The first gap of a non-separable three-dimensional optical lattice, without searching the zone

An atom in the infinite continuum has H = −(∂x² + ∂y² + 2∂z²) + V, of period 2π in each coordinate, with

V = −0.6 C₁ − 0.4 C₂ − 0.5 C₃ − 0.1 C₄ − 0.1 C₅
C₁ = cos x
C₂ = cos y
C₃ = cos z
C₄ = cos x cos z
C₅ = cos 2y cos z

All quantities are dimensionless, and Eₙ(k) is the nth Bloch level. Bound Δ = min E₂(k) − max E₁(k).

Bounds are rounded outwards (lower ones down, upper ones up). Percentages and bounds on Δ come from the printed numbers.

First compare with separable potentials. For factors in [−1, 1], a product falls short of 1 by at most the sum of their shortfalls, and is at most the mean of their squares. Both bounds are exact at the origin:

−1 + cos x + cos z ≤ C₄ ≤ 1/2 + (1/4) cos 2x + (1/4) cos 2z
−1 + cos 2y + cos z ≤ C₅ ≤ 1/2 + (1/4) cos 4y + (1/4) cos 2z
V ≥ V₋ = −0.1 − 0.6 cos x − 0.025 cos 2x − 0.4 cos y − 0.025 cos 4y − 0.5 cos z − 0.05 cos 2z
V ≤ V₊ = 0.2 − 0.7 cos x − 0.4 cos y − 0.1 cos 2y − 0.7 cos z

Their bands are sums of one-dimensional bands, whose edges are periodic or antiperiodic levels. Leaving out the constants:

axis | V₋: band 1 starts above | V₋: band 2 starts above | V₊: band 1 ends below
x | −0.161 | 0.502 | −0.151
y | −0.076 | 0.427 | 0.022
z | −0.063 | 0.736 | 0.122

So E₁ ≤ 0.2 − 0.151 + 0.022 + 0.122 = 0.193 and, exciting along y, E₂ ≥ −0.1 − 0.161 + 0.427 − 0.063 = 0.103. These bounds overlap, so they don't decide whether there is a gap.

Next put walls at x, y, z = ±π. Every Bloch state is allowed by free (Neumann) walls, and every state within hard (Dirichlet) walls obeys any Bloch condition. So at all k, E₂ is at least the second free level N₂, and E₁ at most the first hard level D₁. The box's states separate by parity. Term by term, V ≥ v = −(0.6×1 + 0.4×1 + 0.5×1 + 0.1×1 + 0.1×1) = −1.7.

The factor cosⁿ(x/2) vanishes on the walls, and has ⟨−∂x²⟩ = n²/(8n − 4) and ⟨cos hx⟩ = n!²/[(n − h)!(n + h)!]. The product with n = 2, 1 and 1 has kinetic energy 1/3 + 1/4 + 1/2, and ⟨C₁⟩ = 2/3, ⟨C₂⟩ = 1/2, ⟨C₃⟩ = 1/2, ⟨C₄⟩ = 1/3 and ⟨C₅⟩ = 0. So D₁ ≤ 0.200.

N₂ is the least of the second all-even free level and the other parities' lowest ones.

In large bases of sines and cosines, Ritz's method and a Schur complement, with V ≥ −1.7 on the omitted functions, give:

walls | first function | its energy | lowest level | second level
free | 1 | 0 | [−0.309, −0.308] | [0.818, 0.819]
free | sin(z/2) | 0.75 | [0.521, 0.522] | –
free | sin(y/2) | 0.45 | [0.19866, 0.19867] | –
free | sin(x/2) | 0.55 | [0.367, 0.368] | –
free | sin(y/2) sin(z/2) | 1.2 | [1.017, 1.018] | –
free | sin(x/2) sin(z/2) | 1.275 | [1.143, 1.144] | –
free | sin(x/2) sin(y/2) | 1 | [0.873, 0.874] | –
free | sin(x/2) sin(y/2) sin(z/2) | 1.725 | [1.640, 1.641] | –
hard | cos(x/2) cos(y/2) cos(z/2) | 0.225 | [0.13768, 0.13769] | –

So N₂ ≥ 0.19866, from the sin(y/2) level, D₁ ≤ 0.13769, and Δ ≥ 0.06097. Conversely, E₂ ≤ 0.19867 at k = (0, 1/2, 0) and E₁ ≥ 0.13768 at (1/2, 1/2, 1/2), so Δ ≤ 0.06099. Reflected in the walls, a box's states are Bloch states, and here the walls lose nothing within the precision. Smaller bases, with at least one function for each level, fall short of that upper bound on Δ as follows.

kinetic energy up to | free functions | N₂ ≥ | D₁ ≤ | Δ ≥ | relative shortfall | time
1 | 10 | −0.64 | 0.23 | −0.87 | 1526% | 41 ms
2.5 | 26 | 0.16 | 0.23 | −0.07 | 215% | 0.1 s
5 | 59 | 0.1983 | 0.1401 | 0.0582 | 4.6% | 34 ms
10 | 138 | 0.19866 | 0.13781 | 0.06085 | 0.23% | 48 ms
20 | 343 | 0.19866 | 0.13769 | 0.06097 | 0.033% | 0.1 s

Moving one pair of walls to 0 and 2π gives N₂ ≥ −0.243 and D₁ ≤ 0.777 for x; N₂ ≥ −0.203 and D₁ ≤ 0.545 for y; N₂ ≥ −0.029 and D₁ ≤ 0.707 for z. Each of these fails to separate the bands.